12 repelling beads joined by 11 springs into a tree

Classical beads a to l move in three dimensions. Each of the springs ab, bc, bk, bl, cd, ce, cf, cg, ch, ci, cj has the energy r²/2, and each of the 66 pairs of beads adds 1/r, r being their distance. Springs can cross. Enclose the lowest energy E₀.

Bounds are rounded outwards (lower ones down, upper ones up), the best c down, and energies in other dimensions up. Unless stated otherwise, gaps come from the printed bounds.

For any w > 0, 1/r ≥ m(w) − wr²/2 with m = (3/2)w^(1/3), and equality at w = 1/r³. Giving each pair a weight w leaves Σ m(w) plus a quadratic form in the positions, with the matrix Ω = L − L(w), where L is the springs' graph Laplacian and L(w) that of the weights. So Ω ⪰ 0 proves E₀ ≥ Σ m(w).

Equal weights. The degrees are 1, 4, 8, 1, 1, 1, 1, 1, 1, 1, 1, 1, and det(λ − L) = λ(λ − 1)⁸(λ³ − 14λ² + 46λ − 12). Its lowest nonzero root, 0.2851, must cover the eigenvalue 12w of L(w), so w = 0.02375 (rounded down) and E₀ ≥ 28.45.

Paths. There are 11, 34, 21 pairs at graph distances D = 1, 2, 3. Try w = c/D³. By Cauchy–Schwarz a pair's r² is at most D times the sum of r² along a shortest path, so it loads each spring there by c/D², shared equally among such paths. The loads, divided by c, are
bc: 1 + 10/4 + 21/9 = 5.8333
cd ce cf cg ch ci cj: 1 + 7/4 + 3/9 = 3.0833
ab bk bl: 1 + 3/4 + 7/9 = 2.5278
Loads up to 1 keep Ω ⪰ 0, so c ≈ 0.1714. The unrounded c gives m ≈ 0.8333, 0.4166, 0.2778 and E₀ ≥ 29.16. Testing Ω directly allows c = 0.2897, for 34.73.

Free weights. E is convex in the Gram matrix of the beads, so its minimum in 11 dimensions is easy to find, and its unrounded distances give the best w, here rounded down.
pairs | D | r | w | m | r in 3D
ab bk bl | 1 | 1.354 | 0.402 | 1.1070 | 1.36
bc | 1 | 2.306 | 0.0815 | 0.6503 | 2.38
cd ce cf cg ch ci cj | 1 | 1.511 | 0.289 | 0.9917 | 1.47–1.58
ac ck cl | 2 | 3.303 | 0.0277 | 0.4539 | 3.39–3.40
ak al kl | 2 | 1.875 | 0.151 | 0.7988 | 1.84–1.85
bd be bf bg bh bi bj | 2 | 3.054 | 0.0351 | 0.4911 | 2.56–3.81
de df dg dh di dj ef eg eh ei ej fg fh fi fj gh gi gj hi hj ij | 2 | 2.236 | 0.0894 | 0.6707 | 1.70–2.87
ad ae af ag ah ai aj dk dl ek el fk fl gk gl hk hl ik il jk jl | 3 | 3.940 | 0.0163 | 0.3803 | 3.19–4.91
Ω has the diagonal 0.154, 2.467, 5.812, 0.091, 0.091, 0.091, 0.091, 0.091, 0.091, 0.091, 0.154, 0.154, and exact elimination finds only the positive pivots 0.154, 0.148, 1.35, 0.001, 0.001, 0.001, 0.001, 0.0009, 0.0008, 0.0007, 0.002. So E₀ ≥ 40.18. Weights of 14 digits (<0.01 s) give 40.20, and with the best of 150 descents in 3D,
40.20 ≤ E₀ ≤ 41.12.

Relative to the upper bound, the gap is 31% with equal weights, 29% with paths, 16% with the best c and 2.2% with free weights. The relaxed optimum spans 9 dimensions (numerically), with Σx² = 28.7, 2.50, 2.50, 2.50, 2.50, 2.50, 2.50, 1.76, 1.76 along its principal axes. The trial has Σx² = 33.3, 8.06, 7.63. Of the gap, from unrounded values, 0.1% is the quadratic form Ω, and the tangents lose 99.9%, led by the rows of de (69.5%), ad (19.7%) and bd (9.8%). The best energies found in 1D (53.37) and in 2D (43.10) obey the same bound.